Certified correlations of the spin-(½, 1, 1, ½) Heisenberg chain of linked tetrahedra

Each cell n ∈ ℤ has spins aₙ, bₙ, cₙ and dₙ of lengths ½, 1, 1 and ½ (ħ = 1), and

H = Σₙ [aₙ·bₙ + aₙ·cₙ + aₙ·dₙ + bₙ·cₙ + bₙ·dₙ + cₙ·dₙ + dₙ·aₙ₊₁].

Bound the mean of O = aₙ·aₙ₊₁, averaged over n, in every ground state, and then other correlations.

Bounds, including those on probabilities, are rounded outwards (lower ones down, upper ones up). Widths and probabilities come from the printed bounds.

The spectrum of O runs from −0.75 to 0.25. A matrix-product state of bond dimension χ = 48 has energy at most U = −2.8862 per cell. A ground state of H is a trial state for H + tΣₙO, so if that operator's energy is at least L(t), then t⟨O⟩ ≥ L(t) − U.

For t = 0.5, that operator is the sum of the translates of

K = a₂·b₂ + a₂·c₂ + a₂·d₂ + b₂·c₂ + b₂·d₂ + c₂·d₂ + 0.5 d₁·a₂ + 0.5 d₂·a₃ + 0.5 a₂·a₃.

The lowest sectors of K begin at −2.875 for total spin 0, −2.977 for 1 and −2.043 for 2. So ⟨O⟩ ≥ (−2.977 + 2.8862)/0.5 ≥ −0.182.

Averaged over translations, any state's density matrix on the consecutive sites a₁, b₁, c₁, d₁, a₂, b₂, c₂, d₂, a₃ (written a₁…a₃) has equal marginals on its first and last five spins. Minimizing the energy over all such matrices, at round values of t picked with hindsight from the optimization below, gives:

t | L(t) | ⟨O⟩
−10 | −5.352 | ≤ 0.247
−5 | −4.115 | ≤ 0.246
−2 | −3.388 | ≤ 0.251
0.1 | −2.9137 | ≥ −0.275
0.2 | −2.8934 | ≥ −0.036
0.5 | −2.936 | ≥ −0.100

With t optimized for each side, and shown rounded, the interval closes as follows. Each row rests on separate certificates, which are not printed. At infinite t, H drops out, which leaves a bound on O alone, such as an end of its spectrum. Widths are fractions of the operator's spectral range.

best cluster tried of each length, by L(0) | L(0) | best t (lower, upper) | ⟨O⟩ | width | time
a₁…a₂ | −3.00001 | 0.808, −∞ | −0.359 to 0.25 | 61% | 0.2 s
d₁…a₃ | −3.00001 | 0.2949, −∞ | −0.136 to 0.25 | 39% | 0.1 s
c₁…a₃ | −3.00001 | 0.2949, −∞ | −0.136 to 0.25 | 39% | 0.3 s
a₁…d₂ | −3.00001 | 0.2949, −∞ | −0.136 to 0.25 | 39% | 0.7 s
a₁…a₃ | −2.935 | 0.21048, −5.1 | −0.024 to 0.246 | 27% | 2 s

Without any U, a₁…a₃ allows −0.501 to 0.25; with U = −1.49999 (χ = 1), −0.501 to 0.25; with U = −2.793 (χ = 2), −0.261 to 0.25; with U = −2.869 (χ = 4), −0.118 to 0.249 (valid, but not optimal); with U = −2.873 (χ = 8), −0.106 to 0.248 (valid, but not optimal).

The same method bounds other means. The last two columns, from the density matrix that gives L(0) and from the trial state, are uncertified.

operator | spectral range | proved on a₁…a₃ | width | at L(0) | trial state
aₙ·bₙ | 1.5 | −0.828 to 0.471 | 87% | 0.000 | −0.00004
aₙ·dₙ | 1 | −0.671 to 0.055 | 73% | −0.467 | −0.442
bₙ·cₙ | 3 | −2 to −1.243 | 25% | −2.000 | −2.000
dₙ·aₙ₊₁ | 1 | −0.671 to −0.215 | 46% | −0.467 | −0.444
(bₙ·cₙ)² | 3 | 1.731 to 4 | 76% | 4.000 | 4.000
aₙ·aₙ₊₁ | 1 | −0.024 to 0.246 | 27% | 0.208 | 0.182
dₙ·aₙ₊₂ | 1 | −0.356 to 0.025 | 38% | −0.232 | −0.151
aₙ·dₙ₊₁ | 1 | −0.356 to 0.138 | 49% | −0.232 | −0.150

These averages over n have consequences. The spins aₙ and bₙ add up to ½ with mean probability 1.9 to 88.6%. The spins bₙ and cₙ are entangled for at least some n, as −1.243 < −1, the limit for separable states. The signs of ⟨aₙ·bₙ⟩, ⟨aₙ·dₙ⟩, ⟨aₙ·aₙ₊₁⟩, ⟨dₙ·aₙ₊₂⟩ and ⟨aₙ·dₙ₊₁⟩ stay open.